Bazley's bounds for two particles on a sphere, with dipolar repulsion

Two spin-½ fermions on the surface of a sphere in ℝ³ have H = −½(∇₁² + ∇₂²) + V, with V = 2/r³ along the chord r, for unit radius. E is the lowest level of symmetry ³Pᵉ, whose states are functions of r times x₁y₂ − x₂y₁.

Bounds are rounded outwards (lower ones down, upper ones up); a tiny safety margin can shift even round values. Gaps come from the printed numbers.

Write the state as f(r) times the free state with orbital momenta 1 and 1. On f, H = 2 + K + V, and means ⟨…⟩ have the weight r³(4 − r²) on [0, 2]. Here Krᵏ = ¼k(k + 6) rᵏ − k(k + 2) rᵏ⁻², so Kr² = −8 + 4r² and Kr⁴ = −24r² + 10r⁴. ⟨Krᵏ⟩ = 0 and ⟨r⟩ = 48/35 give ⟨r⁻³⟩ = 1, ⟨r⁻¹⟩ = 4/5, ⟨r²⟩ = 2, ⟨r³⟩ = 64/21, ⟨r⁴⟩ = 24/5, ⟨r⁵⟩ = 256/33, ⟨r⁶⟩ = 64/5, ⟨r⁷⟩ = 3072/143, ⟨r⁸⟩ = 256/7, ⟨r⁹⟩ = 4096/65 and ⟨r¹¹⟩ = 16384/85.

K has eigenfunctions f₀ = 1, f₁ = 1 − (1/2)r² and f₂ = 1 − (5/4)r² + (5/16)r⁴, at 0, 4 and 10, and ⟨f₁²⟩ = ⟨1 − r² + (1/4)r⁴⟩ = 1 − 2 + 6/5 = 1/5 and ⟨f₂²⟩ = ⟨1 − (5/2)r² + (35/16)r⁴ − (25/32)r⁶ + (25/256)r⁸⟩ = 1 − 5 + 21/2 − 10 + 25/7 = 1/14. If P projects on the first n, Schwarz's inequality gives Bazley's V ≥ P(PV⁻¹P)⁻¹P. K plus this smaller operator is an n × n matrix with all other levels untouched, so its levels are lower bounds. V⁻¹ = r³/2 needs
⟨f₀|r³|f₀⟩ = ⟨r³⟩ = 64/21
⟨f₀|r³|f₁⟩ = ⟨r³ − (1/2)r⁵⟩ = 64/21 − 128/33 = −64/77
⟨f₁|r³|f₁⟩ = ⟨r³ − r⁵ + (1/4)r⁷⟩ = 64/21 − 256/33 + 768/143 = 1984/3003
⟨f₀|r³|f₂⟩ = ⟨r³ − (5/4)r⁵ + (5/16)r⁷⟩ = 64/21 − 320/33 + 960/143 = 64/1001
⟨f₁|r³|f₂⟩ = ⟨r³ − (7/4)r⁵ + (15/16)r⁷ − (5/32)r⁹⟩ = 64/21 − 448/33 + 2880/143 − 128/13 = −64/273
⟨f₂|r³|f₂⟩ = ⟨r³ − (5/2)r⁵ + (35/16)r⁷ − (25/32)r⁹ + (25/256)r¹¹⟩ = 64/21 − 640/33 + 6720/143 − 640/13 + 320/17 = 12224/51051.
Normalized, V⁻¹ ≈ [[1.524, −0.9293, 0.1196], [−0.9293, 1.652, −0.9807], [0.1196, −0.9807, 1.676]], which is inverted before rounding.
n = 1 gives the level 2/(64/21) ≈ 0.656 < 4, so E − 2 ≥ 0.656.
For n = 2, inverting and adding K gives [[0.999, 0.562], [0.562, 4.922]], with lowest eigenvalue 2.9605 − √(1.9615² + 0.562²) ≈ 0.920 < 10, so E − 2 ≥ 0.920.
For n = 3, inverting and adding K gives [[1.2045, 0.9602, 0.4759], [0.9602, 5.6932, 0.9222], [0.4759, 0.9222, 11.1022]], with lowest eigenvalue 1.000 < 18, so E − 2 ≥ 0.999.

From above, ⟨1/r³ − (1/2)/r⟩ = 1 − 2/5 = 3/5 and ⟨1/r³ − 1/r + (1/4)r⟩ = 1 − 4/5 + 12/35 = 19/35 give the Ritz matrix [[2.000, 2.683], [2.683, 9.429]], with lowest eigenvalue 5.7145 − √(3.7145² + 2.683²) ≈ 1.132. Here are the bounds on E − 2, with gaps relative to V's shift of this level, about 1.04.
n | lower | upper | gap
1 | 0.656 | 2.001 | 129%
2 | 0.920 | 1.133 | 20%
4 | 1.025 | 1.050 | 2.4%
8 | 1.04128 | 1.04195 | 0.064%
16 | 1.041852 | 1.041869 | 0.0016%
32 | 1.04185533 | 1.04185623 | 8.7×10⁻⁵%
Inner projections and Rayleigh–Ritz on 16 powers of r, odd ones included (0.11 s), give 1.041855817 ≤ E − 2 ≤ 1.041855852. Altogether 3.041855817 ≤ E ≤ 3.041855852.